Rydberg blockade on a king's graph with vacancies (32 atoms), at detuning Δ = 0.5

32 atoms sit on a square grid of spacing 1 (dots are empty):
  .  1  2  3  4  5
  6  7  8  9 10 11
 12 13 14 15 16 17
 18 19 20 21 22 23
 24 25 26 27  .  .
 28 29  . 30 31 32
A radius of 1.6 blockades 90 pairs. No such pair may be doubly excited. In units of half the Rabi frequency, H = −Σ σˣᵢ − Δk on the allowed configurations, where k counts excited atoms and Δ = 0.5. Bound the lowest energy E₀.

Bounds, including those on Hψ/ψ, ⟨k⟩ and the cliques' levels, are rounded outwards (lower ones down, upper ones up). Widths come from the printed bounds.

Keeping the blockade only inside the cliques {1,6,7}, {2,3,8,9}, {4,5,10,11}, {12,13,18,19}, {14,15,20,21}, {16,17,22,23}, {24,25,28,29}, {26,27,30}, {31,32} enlarges the space, which can only lower the energy. Each clique is then a superatom whose drive grows as √size, with lowest level −(0.5 + √(0.25 + 4×4))/2 > −2.266, −(0.5 + √(0.25 + 4×3))/2 = −2 and −(0.5 + √(0.25 + 4×2))/2 > −1.687, so E₀ ≥ −6×2.266 − 2×2 − 1.687 = −19.283.

Off-diagonal elements are ≤ 0, so E₀ ≥ min Hψ/ψ for any ψ > 0 (Barta). The N(k) configurations with k excitations leave at most F(k) atoms free to be excited. Take ψ = 0.57ᵏ. Then Hψ/ψ (last column) is lowest for an excited set that leaves the most free:
k | N | such a set | its free atoms | F | −k/0.57 − 0.5k − 0.57F ≥
0 | 1 | {} | {1…32} | 32 | −18.24
1 | 32 | {32} | {1…30} | 30 | −19.36
2 | 406 | {30,32} | {1…25,28,29} | 27 | −19.9
3 | 2662 | {5,30,32} | {1,2,3,6,7,8,9,12…25,28,29} | 23 | −19.88
4 | 9862 | {1,3,5,32} | {12…30} | 19 | −19.85
5 | 21,216 | {1,3,5,30,32} | {12…25,28,29} | 16 | −20.4
6 | 26,222 | {1,3,5,12,30,32} | {14,15,16,17,20…25,28,29} | 12 | −20.37
7 | 17,717 | {1,3,5,12,14,30,32} | {16,17,22,23,24,25,28,29} | 8 | −20.35
8 | 5854 | {1,3,5,12,14,16,27,32} | {24,25,28,29} | 4 | −20.32
9 | 719 | {1,3,5,12,14,16,24,26,31} | {} | 0 | −20.29
So this ψ gives E₀ ≥ −20.40. From above, ψ = 0.6ᵏ weights the rows by N×0.36ᵏ ≈ 1, 11.5, 52.6, 124, 166, 128, 57.1, 13.9, 1.65, 0.0730. The unrounded weights give ⟨k⟩ ≥ 4.041, so E₀ ≤ −(0.5 + 2/0.6)⟨k⟩ ≤ −15.49.

Now let ψ be any function of k. Barta gives E₀ ≥ −20.2 if every ratio r(k) = ψ(k+1)/ψ(k) has F(k)r(k) ≤ 20.2 − 0.5k − k/r(k−1). Rounding each down:
  r(0) = 20.2/32 → 0.631
  r(1) = (20.2 − 0.5 − 1/0.631)/30 → 0.603
  r(2) = (20.2 − 1 − 2/0.603)/27 → 0.588
  r(3) = (20.2 − 1.5 − 3/0.588)/23 → 0.591
  r(4) = (20.2 − 2 − 4/0.591)/19 → 0.601
  r(5) = (20.2 − 2.5 − 5/0.601)/16 → 0.586
  r(6) = (20.2 − 3 − 6/0.586)/12 → 0.58
  r(7) = (20.2 − 3.5 − 7/0.58)/8 → 0.578
  r(8) = (20.2 − 4 − 8/0.578)/4 → 0.589
and finally 20.2 − 4.5 − 9/0.589 ≈ 0.42 ≥ 0. This is a tridiagonal eigenproblem with squared off-diagonals (k+1)F(k) = 32, 60, 81, 92, 95, 96, 84, 64, 36. Rayleigh's upper bound replaces F(k) by its mean (k+1)N(k+1)/N(k), giving 32, 2²×406/32 ≈ 50.8, 3²×2662/406 ≈ 59.0, 4²×9862/2662 ≈ 59.3, 5²×21216/9862 ≈ 53.8, 6²×26222/21216 ≈ 44.5, 7²×17717/26222 ≈ 33.1, 8²×5854/17717 ≈ 21.1, 9²×719/5854 ≈ 9.95.

Barta's and Rayleigh's bounds, each optimized separately, with parameters counted after symmetry and widths relative to the 11.6912 that driving provably gains below −4.5:
  ψ(k), from the two tridiagonal eigenvalues (9 parameters): [−20.1914, −15.5344], 40%
  a factor per excited atom (32 parameters, 1 s): [−19.1745, −16.0896], 26%
  × a function of k (40 parameters, 2 s): [−18.3482, −16.1008], 19%
  × a factor per free atom (68 parameters, 16 s): [−16.7511, −16.1815], 4.9%
  eigenvector (all 84,691 configurations, 0.5 s): [−16.1913, −16.1912]

Elsewhere ψ(k) gives [−7.02, −6.14] at Δ = −4, [−17.75, −13.69] at Δ = 0, [−29.07, −23.32] at Δ = 2 and [−181.79, −180.49] at Δ = 20. For large Δ the ends approach −9Δ − 36/Δ and −9Δ − 9.95/Δ.